Free energy of the hard-core lattice gas on the bow-tie lattice

The infinite bow-tie lattice has sites A and B in each cell (x,y). The bonds are A–A(1,0), A–B, A–B(−1,0), A–B(0,−1), A–B(−1,−1) and their translates, where a bare letter means cell 0. Each site holds n = 0 or 1 particles. The Boltzmann weight has a factor (1 − nᵢnⱼ) for each bond and (3/2)^nᵢ for each site. Z sums these weights on a box of N sites with free boundaries. Bound p = lim (ln Z)/N, which is −βf per site.

Bounds are rounded outwards (lower ones down, upper ones up). Gaps and percentages come from the printed numbers.

Give the states 0, 1 independent probabilities (1, 0) on A; (2/5, 3/5) on B, which breaks no exclusion. By Gibbs–Bogoliubov, p is at least any state's entropy plus its mean log weight, here 0.3365 + (3/10) ln(3/2), so p ≥ 0.4581.

Order the sites by y, then x, then letter, and write the weight as a product of one factor W per site, which depends on that site and on a few earlier ones, its shield. Summing over the last site turns its W into a number R(shield), and so on backwards, so each site multiplies Z by between min R and max R. Moving a positive factor from some sites in one W to their translates in another leaves p unchanged, and can make R more even. Each site is numbered 0, and its shield 1, 2, … is the first k of its list, but always includes those before the semicolon, with which it interacts.
A: B(−1,0), A(−1,0), B(0,−1), B(−1,−1); B(1,−1), B(2,−1), B(3,−1), B(−2,0), B(4,−1), B(−3,0), B(5,−1)
B: A; B(−1,0), B(1,−1), B(0,−1), B(2,−1), B(−2,0), B(3,−1), B(−3,0), B(4,−1), B(−4,0), B(5,−1)
States that break an exclusion within the shield cannot occur, and are left out.

With nothing moved, only the sites that interact with site 0 matter.
A: With the exclusion already obeyed on 1–2 and 2–4, W = (1 − n₀n₁)(1 − n₀n₂)(1 − n₀n₃)(1 − n₀n₄) · (3/2)^n₀, so R(0000) = 1 + 3/2 = 5/2, and otherwise R = 1.
B: W = (1 − n₀n₁) · (3/2)^n₀, so R(0) = 1 + 3/2 = 5/2, R(1) = 1.
Hence 1 × 1 ≤ e^(2p) ≤ 5/2 × 5/2, and 0.000 ≤ p ≤ 0.917.

At k = 1, move factors from 2 of A to 0 of A; 1 of A to 0 of B; 3 of A to 0 of B; 4 of A to 0 of B and 1 of B to 0 of A.
A: With the exclusion already obeyed on 1–2 and 2–4, W = (1 − n₀n₁)(1 − n₀n₂)(1 − n₀n₃)(1 − n₀n₄) · (3/2)^n₀ · (3/4)^(n₀ − n₂) · (7/6)^(n₁ + n₃ + n₄) · (12/23)^n₀, so R(0000) = 1 + 27/46 = 73/46, R(0001) = R(0010) = R(1000) = 7/6, R(0011) = R(1001) = R(1010) = 49/36, R(0100) = 4/3, R(0110) = 14/9, R(1011) = 343/216.
B: W = (1 − n₀n₁) · (3/2)^n₀ · (6/7)^(3n₀) · (23/12)^n₁, so R(0) = 1 + 324/343 = 667/343, R(1) = 23/12.
Hence 7/6 × 23/12 ≤ e^(2p) ≤ 343/216 × 667/343, and 0.402 ≤ p ≤ 0.564.

Next, arbitrary moved factors are optimized for each side separately, the lower one by a local search. The upper bound is then the Markov entropy decomposition, which replaces the entropy per site by that of a site given its shield. Gaps are relative to Δ ≈ 0.483, the midpoint of the best bounds.
k | shield states | p ≥ | p ≤ | gap/Δ | time
1 | 12 | 0.458 | 0.550 | 19% | 0.1 s
2 | 13 | 0.458 | 0.543 | 18% | 0.2 s
3 | 16 | 0.458 | 0.521 | 13% | 0.2 s
4 | 20 | 0.478 | 0.491 | 2.7% | 0.2 s
5 | 40 | 0.4797 | 0.4857 | 1.2% | 0.2 s
7 | 160 | 0.4822 | 0.4838 | 0.33% | 0.4 s
9 | 608 | 0.48279 | 0.48300 | 0.043% | 1 s
11 | 2,432 | 0.482889 | 0.482919 | 0.0062% | 18 s

Adding B(0,−1) for B at k = 4 divides the gap by 4.8, while adding B(−1,0) for B at k = 2 removes 7.6% of it. The table's lower bounds first beat the product state's at k = 4. The Bethe approximation, 0.4861, lies 0.66% of Δ above the best upper bound. At k = 7, the upper bound is 0.917 with nothing moved, 0.5494 with one-site factors, 0.5055 with pairs, 0.4854 with triples and 0.4838 with four-site factors, as with all factors.

The local distribution that attains the k = 11 upper bound has, uncertified, ⟨nᵢ⟩ = 0.268, against 0.300 in the product state. With the weight (3/2)^(nᵢ) changed to w^(nᵢ), the bounds on p are these.
w | product state ≥ | k = 7 ≥ | k = 7 ≤
8/7 | 0.380 | 0.4138 | 0.4156
5/4 | 0.405 | 0.4354 | 0.4371
4/3 | 0.423 | 0.4515 | 0.4532
3/2 | 0.458 | 0.4822 | 0.4838
5/3 | 0.490 | 0.5112 | 0.5126
2 | 0.549 | 0.5649 | 0.5661
3 | 0.693 | 0.70045 | 0.70083